Matching powers in a factorization for a decic potential in three dimensions

(a) A particle in three dimensions has H = −∇² + V with V = 4r¹⁰ + 2r⁸ + 17r⁶/4 − 17r⁴ − 5r²/2 (ħ²/2m = 1). E₀ is its lowest energy with angular momentum ℓ = 1. Choose the factorization so as to cancel as much of V as possible. Does it give E₀ exactly?
(b) As in (a), with V = 4r¹⁰ + 2r⁸ + 17r⁶/4 − 25r⁴ − 9r²/2 and ℓ = 3.

Bounds are rounded outwards (lower ones down, upper ones up). Percentages come from the rounded numbers as printed.

(a) Writing ψ = rYf(r), with Y a spherical harmonic, makes f a radial function in 5 dimensions, with ∇²f = f″ + 4f′/r and weight r⁴.

For real W(r), integrating ‖f′ + Wf‖² by parts gives H = A†A + U, with A = d/dr + W and U = V + div W − W², where div W = W′ + 4W/r (it is enough to treat f that vanish near r = 0). As A†A ≥ 0, E₀ ≥ inf U, and a number lies under U if the difference can be written with no negative term. Take W = ar⁵ + br³ + kr, and cancel the coefficients in U of
  r¹⁰: 4 − a² = 0, take a = 2
  r⁸: 2 − 2ab = 2 − 4b = 0, so b = 1/2
  r⁶: −2ak − b² + 17/4 = 4 − 4k = 0, so k = 1

With W = 2r⁵ + r³/2 + r,
  div W = 18r⁴ + 7r²/2 + 5 and W² = 4r¹⁰ + 2r⁸ + 17r⁶/4 + r⁴ + r²
  U = 5
is constant. A annihilates χ = exp(−∫W), and χ = e^(−r⁶/3 − r⁴/8 − r²/2) has finite energy. So E₀ = 5 exactly.

For comparison: the state f = e^(−ar²/2) has ⟨rⁿ⁺²⟩/⟨rⁿ⟩ = (n + 5)/(2a), and kinetic energy 5a/2. So ⟨H⟩ = 5a/2 + 45045/(8a⁵) + 3465/(8a⁴) + 5355/(32a³) − 595/(4a²) − 25/(4a), which has a minimum near a = 4.39, and a = 5 gives E₀ ≤ 25/2 + 9009/5000 + 693/1000 + 1071/800 − 119/20 − 5/4 < 9.2. That is too high by 29% of the height above the bottom of the well (14.3).

(b) Writing ψ = r³Yf(r), with Y a spherical harmonic, makes f a radial function in 9 dimensions, with ∇²f = f″ + 8f′/r and weight r⁸.

For real W(r), integrating ‖f′ + Wf‖² by parts gives H = A†A + U, with A = d/dr + W and U = V + div W − W², where div W = W′ + 8W/r (it is enough to treat f that vanish near r = 0). Take W = ar⁵ + br³ + kr, and cancel the coefficients in U of
  r¹⁰: 4 − a² = 0, take a = 2
  r⁸: 2 − 2ab = 2 − 4b = 0, so b = 1/2
  r⁶: −2ak − b² + 17/4 = 4 − 4k = 0, so k = 1

With W = 2r⁵ + r³/2 + r,
  div W = 26r⁴ + 11r²/2 + 9 and W² = 4r¹⁰ + 2r⁸ + 17r⁶/4 + r⁴ + r²
  U = 9
is constant. A annihilates χ = exp(−∫W), and χ = e^(−r⁶/3 − r⁴/8 − r²/2) has finite energy. So E₀ = 9 exactly.

For comparison: take f = φ = r^(11/2) e^(−5r²), so that f′/φ = 11/(2r) − 10r. Averaging over the normalized φ², ⟨rⁿ⁺²⟩/⟨rⁿ⟩ = (n + 20)/20, so ⟨1/r²⟩ = 10/9, ⟨r²⟩ = 1, ⟨r⁴⟩ = 11/10, ⟨r⁶⟩ = 33/25, ⟨r⁸⟩ = 429/250 and ⟨r¹⁰⟩ = 3003/1250. Then
  kinetic = ⟨100r² − 110 + 121/(4r²)⟩ = 100 − 110 + 605/18 = 425/18
  potential = ⟨4r¹⁰ + 2r⁸ + 17r⁶/4 − 25r⁴ − 9r²/2⟩ = 6006/625 + 429/125 + 561/100 − 55/2 − 9/2 = −33371/2500
and E₀ ≤ 425/18 − 33371/2500 < 10.27. That is too high by 4.3% of the height above the bottom of the well (29.2).